Ising model on the square lattice, with J₁, J₂, J₃, J₄, J₅ and J₆

The infinite square lattice consists of the integer points (x, y), with metric R² = x² + y². Each site has a spin σ = ±1, and H = Σ J σᵢσⱼ, counting each pair once, with couplings labelled by symmetry class.

class | R² | example | pairs per site
1 | 1 | (0,0) to (1,0) | 2
2 | 2 | (0,0) to (1,1) | 2
3 | 4 | (0,0) to (2,0) | 2
4 | 5 | (0,0) to (2,1) | 4
5 | 8 | (0,0) to (2,2) | 2
6 | 9 | (0,0) to (3,0) | 2

Bound the ground-state energy per site, E₀, for (J₁, J₂, J₃, J₄, J₅, J₆) = (8, 1, 3, 1, 2, −1), (20, 5, 5, −1, −1, −1), (10, 2, 5, 7, 4, −8) and (−12, 5, 4, 3, −3, 1).

With spatial averages C = ⟨σᵢσⱼ⟩, the energy per site is E = 2J₁C₁ + 2J₂C₂ + 2J₃C₃ + 4J₄C₄ + 2J₅C₅ + 2J₆C₆. An inequality that holds in every state of a small cluster can be averaged over all the cluster's symmetry images. That makes it a linear constraint on these moments in any configuration, periodic or not. Below, a, b, c, … are the values on a cluster's sites, in order, and brackets give the classes of their pairs. Each step adds a constraint that the last optimum violates, and minimizes E again. The steps were picked from a wider search, with the final certificate known.

For (8, 1, 3, 1, 2, −1), E = 16C₁ + 2C₂ + 6C₃ + 4C₄ + 4C₅ − 2C₆. Term by term, E ≥ −34 at the moments (C₁, C₂, C₃, C₄, C₅, C₆) = (−1, −1, −1, −1, −1, 1).
On the straight row a (0,0), b (1,0), c (2,0) [ab, bc in class 1; ac in 3], ⟨(a+b+c)²⟩ = 3 + 4C₁ + 2C₃ ≥ 1, as the sum is odd, so L₁ = 1 + 2C₁ + C₃ ≥ 0. It was −2 at the last optimum; now linear programming gives E ≥ −22 at (−1, −1, 1, −1, −1, 1).
On the triangle a (0,0), b (1,0), c (2,2) [ab in 1; bc in 4; ac in 5], (a+b+c)² ≥ 1 gives L₂ = 1 + C₁ + C₄ + C₅ ≥ 0. It was −2; now E ≥ −14 at (−1, −1, 1, −1, 1, 1).
On (0,0), (1,0), (3,0) [ab in 1; bc in 3; ac in 6], (a+b−c)² ≥ 1 gives L₃ = 1 + C₁ − C₃ − C₆ ≥ 0. It was −2, but (−1/3, −1, −1/3, −1, 1/3, 1) still reaches −14.
On (0,0), (1,1), (2,2) [ab, bc in 2; ac in 5], (a+b+c)² ≥ 1 gives L₄ = 1 + 2C₂ + C₅ ≥ 0. It was −2/3; now E ≥ −40/3 at (−1/3, −2/3, −1/3, −1, 1/3, 1).
On (0,0), (2,1), (1,2) [bc in 2; ab, ac in 4], (a+b+c)² ≥ 1 gives L₅ = 1 + C₂ + 2C₄ ≥ 0. It was −5/3; now E ≥ −38/3 at (−1/3, −1/3, −1/3, −1/3, −1/3, 1).
On a (0,0), b (1,0), c (2,0), d (0,1), e (0,2) [ab, ad, bc, de in 1; bd in 2; ac, ae in 3; be, cd in 4; ce in 5], ⟨(a+b+c+d+e)²⟩ = 5 + 8C₁ + 2C₂ + 4C₃ + 4C₄ + 2C₅ ≥ 1, so L₆ = 2 + 4C₁ + C₂ + 2C₃ + 2C₄ + C₅ ≥ 0. It was −4/3; now E ≥ −34/3 at (−1/3, 0, −1/3, 1/2, −1, 1).
On a (0,−2), b (−2,0), c (0,0), d (1,0), e (0,1) [cd, ce in 1; de in 2; ac, bc in 3; ad, be in 4; ab in 5; ae, bd in 6], ⟨(c+d+e−a−b)²⟩ = 5 + 4C₁ + 2C₂ − 4C₃ − 4C₄ + 2C₅ − 4C₆ ≥ 1, so L₇ = 2 + 2C₁ + C₂ − 2C₃ − 2C₄ + C₅ − 2C₆ ≥ 0. It was −2; now E ≥ −54/5 at (−1/5, 3/5, −3/5, 1/5, −1, 1).
On the sites of L₄, (a−b+c)² ≥ 1 gives L₈ = 1 − 2C₂ + C₅ ≥ 0. It was −6/5; now E ≥ −10 at (−1/3, 1/3, −1/3, 0, −1/3, 1).
On the centred square a (0,0), b (2,0), c (1,1), d (0,2), e (2,2) [ac, bc, cd, ce in 2; ab, ad, be, de in 3; ae, bd in 5], ⟨(a+b−c+d+e)²⟩ = 5 − 8C₂ + 8C₃ + 4C₅ ≥ 1, so L₉ = 1 − 2C₂ + 2C₃ + C₅ ≥ 0. It was −2/3; now E ≥ −29/3 at (−1/2, 1/3, 0, 0, −1/3, 1/2).
The certificate is E + 29/3 = (5/3)L₁ + (2/3)L₃ + (8/3)L₆ + (2/3)L₇ + (1/6)L₈ + (1/2)L₉, in which no term is negative. From above, a search of periodic cells suggests σ = −1 only where 4x − y ≡ 0, 1, 3, 5, 8, 10 mod 12 (12-site cell). Per cell 18 of 24, 8 of 24, 12 of 24, 24 of 48, 16 of 24 and 6 of 24 pairs are antiparallel, which matches the optimum, so E₀ = −29/3.
Relative to the ordering energy (a uniformly random configuration’s energy minus this one’s), 29/3, the gap went 252%, 128%, 45%, 45%, 38%, 31%, 17%, 12%, 3.4%, 0, and dropping one constraint reopens it to 24% (L₁), 3.4% (L₃), 31% (L₆), 14% (L₇), 0.49% (L₈) or 3.4% (L₉). For general couplings the multipliers are (3J₁ − 2J₂ − 6J₄ − 4J₅ + 3J₆)/3 on L₁, (6J₄ − 2J₂ − 4J₅ − 6J₆)/3 on L₃, (J₂ + 3J₄ + 2J₅)/3 on L₆, (J₂ − 3J₄ + 2J₅)/3 on L₇, (3J₁ − 4J₂ − 6J₃ + 4J₅ + 9J₆)/6 on L₈ and (2J₃ − J₁ − 3J₆)/2 on L₉. Varying J₅ alone, the proof holds for 7/4 ≤ J₅ ≤ 5/2. Above 5/2 the structure is beaten by σ = −1 only where 2x + y ≡ 0, 1 mod 4 (4-site cell), with moments (−1/2, 0, 0, 1/2, −1, −1/2).

For (20, 5, 5, −1, −1, −1), E = 40C₁ + 10C₂ + 10C₃ − 4C₄ − 2C₅ − 2C₆. With L₁ to L₉, E ≥ −40 at (−1, −1, 1, 0, 1, −1).
On a (0,0), b (1,0), c (0,1), d (1,1), e (2,2) [ab, ac, bd, cd in 1; ad, bc, de in 2; be, ce in 4; ae in 5], ⟨(a+b+c+d−e)²⟩ = 5 + 8C₁ + 2C₂ − 4C₄ − 2C₅ ≥ 1, so L₁₀ = 2 + 4C₁ + C₂ − 2C₄ − C₅ ≥ 0. It was −4; now E ≥ −24 at (0, −1, −1, 0, 1, 1).
On a (0,0), b (1,0), c (2,0), d (0,1), e (1,1), f (2,1), g (1,2) [ab, ad, bc, be, cf, de, ef, eg in 1; ae, bd, bf, ce, dg, fg in 2; ac, bg, df in 3; af, ag, cd, cg in 4], ⟨(a+2b+c+d+2e+f+g)²⟩ = 13 + 32C₁ + 20C₂ + 8C₃ + 8C₄ ≥ 1, so L₁₁ = 3 + 8C₁ + 5C₂ + 2C₃ + 2C₄ ≥ 0. It was −4; now E ≥ −20 at (−1/3, 0, −1/3, 1/6, 1/3, 1).
On a (0,−1), b (−2,0), c (0,0), d (1,0), e (0,1) [ac, cd, ce in 1; ad, de in 2; ae, bc in 3; ab, be in 4; bd in 6], ⟨(a−b+c+d+e)²⟩ = 5 + 6C₁ + 4C₂ − 4C₄ − 2C₆ ≥ 1, so L₁₂ = 2 + 3C₁ + 2C₂ − 2C₄ − C₆ ≥ 0. It was −1/3; now E ≥ −178/9 at (−4/9, 1/9, −1/9, 1/9, 1/9, 2/3).
The certificate is E + 178/9 = (80/9)L₁ + (7/9)L₃ + (5/18)L₇ + (41/18)L₁₀ + (11/9)L₁₁ + (2/3)L₁₂. Take σ = −1 only at (2,−1), (0,0), (2,0), (1,1), (0,2), (2,2), (2,3), (0,4), (1,4), with periods (3,0), (0,6) (18-site cell). Per cell 26 of 36, 16 of 36, 20 of 36, 32 of 72, 16 of 36 and 6 of 36 pairs are antiparallel, which matches the optimum, so E₀ = −178/9.
Relative to the ordering energy, 178/9, the gap went 102%, 21%, 1.1%, 0, and dropping one constraint reopens it to 16% (L₁), 1.1% (L₃), 1.1% (L₇), 39% (L₁₀), 15% (L₁₁) or 1.1% (L₁₂). As C₂ = 1/9 − (5/9)L₁ − (1/9)L₃ − (1/9)L₇ − (1/9)L₁₀ + (1/9)L₁₁ + (1/3)L₁₂, any configuration within ε of E₀ has 1/9 − (2/5)ε ≤ C₂ ≤ 1/9 + (1/2)ε.

For (10, 2, 5, 7, 4, −8), E = 20C₁ + 4C₂ + 10C₃ + 28C₄ + 8C₅ − 16C₆. With L₁ to L₁₂, E ≥ −116/3 at (−1/3, 2/3, −1/3, −5/6, 1, 1).
On (0,0), (2,0), (1,2) [ab in 3; ac, bc in 4], (a+b+c)² ≥ 1 gives L₁₃ = 1 + C₃ + 2C₄ ≥ 0. It was −1; now E ≥ −390/11 at (−1/11, −1/11, −1/11, −5/11, −5/11, 1).
On (0,0), (3,0), (1,1) [ac in 2; bc in 4; ab in 6], (b+c−a)² ≥ 1 gives L₁₄ = 1 − C₂ + C₄ − C₆ ≥ 0. It was −4/11; now E ≥ −98/3 at (0, −1/3, −1/3, −1/3, −1/3, 1).
On a (0,0), b (2,0), c (0,1), d (1,2), e (2,2) [ac, de in 1; cd in 2; ab, be in 3; ad, bc, bd, ce in 4; ae in 5], ⟨(a+b+c+d+e)²⟩ = 5 + 4C₁ + 2C₂ + 4C₃ + 8C₄ + 2C₅ ≥ 1, so L₁₅ = 2 + 2C₁ + C₂ + 2C₃ + 4C₄ + C₅ ≥ 0. It was −2/3; now E ≥ −179/6 at (−1/6, −1/6, −1/4, −1/6, −1/3, 1).
On a (0,0), b (1,0), c (2,0), d (0,1), e (1,1), f (2,1), g (0,2), k (1,2), l (2,2) [ab, ad, bc, be, cf, de, dg, ef, ek, fl, gk, kl in 1; ae, bd, bf, ce, dk, eg, el, fk in 2; ac, ag, bk, cl, df, gl in 3; af, ak, bg, bl, cd, ck, dl, fg in 4; al, cg in 5], ⟨(a+b+c+d+e+f+g+k+l)²⟩ = 9 + 24C₁ + 16C₂ + 12C₃ + 16C₄ + 4C₅ ≥ 1, so L₁₆ = 2 + 6C₁ + 4C₂ + 3C₃ + 4C₄ + C₅ ≥ 0. It was −17/12; now E ≥ −1588/59 at (5/118, −4/59, −8/59, −21/118, −51/59, 105/118).
On (0,0), (3,0), (1,2) [ac in 4; bc in 5; ab in 6], (b+c−a)² ≥ 1 gives L₁₇ = 1 − C₄ + C₅ − C₆ ≥ 0. It was −34/59; now E ≥ −79/3 at (1/12, −1/6, 1/6, −5/12, −2/3, 3/4).
On (−3,0), (0,0), (1,0) [bc in 1; ab in 6; ac in a further class 9, with R² = 16], (b+c−a)² ≥ 1 gives 1 + C₁ − C₆ − C₉ ≥ 0. On the centred square a (0,−2), b (−2,0), c (0,0), d (2,0), e (0,2) [ac, bc, cd, ce in 3; ab, ad, be, de in 5; ae, bd in 9], ⟨(a+b−c+d+e)²⟩ = 5 − 8C₃ + 8C₅ + 4C₉ ≥ 1, so 1 − 2C₃ + 2C₅ + C₉ ≥ 0. Adding these two cancels C₉ and leaves L₁₈ = 2 + C₁ − 2C₃ + 2C₅ − C₆ ≥ 0. It was −1/3; now E ≥ −394/15 at (2/15, −1/5, 1/15, −2/5, −3/5, 4/5).
The certificate is E + 394/15 = (14/5)L₄ + (439/30)L₁₄ + (1/2)L₁₅ + (47/15)L₁₆ + (7/6)L₁₇ + (1/5)L₁₈. Take σ = −1 only where 10x + 3y ≡ 0, 1, 2, 3, 4, 9, 10, 11, 12, 13, 19, 20, 21, 22, 28 mod 30 (30-site cell). Per cell 26 of 60, 36 of 60, 28 of 60, 84 of 120, 48 of 60 and 6 of 60 pairs are antiparallel, which matches the optimum, so E₀ = −394/15.
Relative to the ordering energy, 394/15, the gap went 47%, 35%, 24%, 14%, 2.5%, 0.25%, 0, and dropping one constraint reopens it to 19% (L₁₄), 0.68% (L₁₅), 13% (L₁₆), 2.2% (L₁₇) or 0.25% (L₁₈). Dropping just L₄ costs nothing. The simpler choice of σ = −1 only at (0,0), (2,0), (0,2), (2,2), with periods (3,0), (0,3) (9-site 3×3 cell) has moments (1/9, −1/3, 1/9, −1/3, −1/3, 1), so the certificate's nonzero terms are L₁₅ = 4/9 and L₁₈ = 2/9, and it lies (1/2)·(4/9) + (1/5)·(2/9) = 4/15 above the lower bound.

For (−12, 5, 4, 3, −3, 1), E = −24C₁ + 10C₂ + 8C₃ + 12C₄ − 6C₅ + 2C₆. With L₁ to L₁₈, E ≥ −50 at (1, −1, −1, 0, 1, −1).
On the sites of L₂, (b+c−a)² ≥ 1 gives L₁₉ = 1 − C₁ + C₄ − C₅ ≥ 0. It was −1; now E ≥ −39 at (1, −1/2, −1, 0, 0, −1).
On the centred square a (0,−1), b (−1,0), c (0,0), d (1,0), e (0,1) [ac, bc, cd, ce in 1; ab, ad, be, de in 2; ae, bd in 3], ⟨(a+b−c+d+e)²⟩ = 5 − 8C₁ + 8C₂ + 4C₃ ≥ 1, so L₂₀ = 1 − 2C₁ + 2C₂ + C₃ ≥ 0. It was −3; now E ≥ −23 at (7/8, 1/4, 1/4, −5/8, −1/2, −1).
On a (0,0), b (1,0), c (2,0), d (−1,1), e (0,1), f (1,1), g (2,1), k (0,2), l (1,2), add these lines, whose means follow the arrows:
  −(ae + bc + bf + de + ef + ek + fg + fl) → −8C₁
  ad + bg + dk + gl → 4C₂
  ac + ak + bl → 3C₃
  ag + al + bd + bk + cl + dl + gk → 7C₄
  −ck → −C₅
  dg → C₆
Over 2⁹ states the least sum is −6, so L₂₁ = 6 − 8C₁ + 4C₂ + 3C₃ + 7C₄ − C₅ + C₆ ≥ 0. It was −33/8; now E ≥ −342/17 at (1, 9/17, −1/17, 3/17, 3/17, −1).
On the sites of L₁₇, (a+b−c)² ≥ 1 gives L₂₂ = 1 − C₄ − C₅ + C₆ ≥ 0. It was −6/17; now E ≥ −456/23 at (1, 12/23, −1/23, 3/23, 3/23, −17/23).
On a (0,0), b (1,0), c (2,0), d (0,1), e (1,1), f (2,1), g (0,2), k (1,2), l (2,2), add:
  −2(ab + ad + bc + be + cf + de + dg + ef + ek + fl + gk + kl) → −24C₁
  2(bd + bf + dk + fk) → 8C₂
  2(bk + df) + ac + ag + cl + gl → 8C₃
  −2(al + cg) → −4C₅
Over 2⁹ states the least sum is −12, so L₂₃ = 3 − 6C₁ + 2C₂ + 2C₃ − C₅ ≥ 0. It was −50/23; now E ≥ −84/5 at (1/5, 0, −3/5, −1/5, 3/5, −3/5).
The certificate is E + 84/5 = (2/15)L₁₃ + (38/15)L₁₉ + (11/15)L₂₀ + (7/5)L₂₁ + (3/5)L₂₂ + (22/15)L₂₃. Take σ = −1 only where 4x − y ≡ 0, 1, 2, 5, 6 mod 10 (10-site cell). Per cell 8 of 20, 10 of 20, 16 of 20, 24 of 40, 4 of 20 and 16 of 20 pairs are antiparallel, which matches the optimum, so E₀ = −84/5.
Relative to the ordering energy, 84/5, the gap went 198%, 132%, 37%, 20%, 18%, 0, and dropping one constraint reopens it to 0.16% (L₁₃), 13% (L₁₉), 2.7% (L₂₀), 21% (L₂₁), 2.0% (L₂₂) or 18% (L₂₃). For general couplings the multipliers are (9J₁ − 5J₂ + 28J₃ + 2J₄ − 8J₅ − 7J₆)/15 on L₁₃, (6J₁ + 10J₂ − 8J₃ + 8J₄ − 32J₅ − 28J₆)/15 on L₁₉, (12J₁ + 25J₂ + 4J₃ − 4J₄ − 14J₅ − 16J₆)/15 on L₂₀, (2J₄ + 2J₅ + 3J₆ − J₁ − 2J₃)/5 on L₂₁, (J₁ + 2J₃ − 2J₄ − 2J₅ + 7J₆)/5 on L₂₂ and (8J₃ + 2J₅ − 6J₁ − 10J₂ − 8J₄ − 2J₆)/15 on L₂₃. Varying J₅ alone, the proof holds for −13/2 ≤ J₅ ≤ −11/4. Below −13/2 the structure is beaten by σ = −1 only where x − y ≡ 0, 1 mod 4 (4-site cell), with moments (0, 0, −1, 0, 1, 0).

The searches whose results were kept took 0.9 s.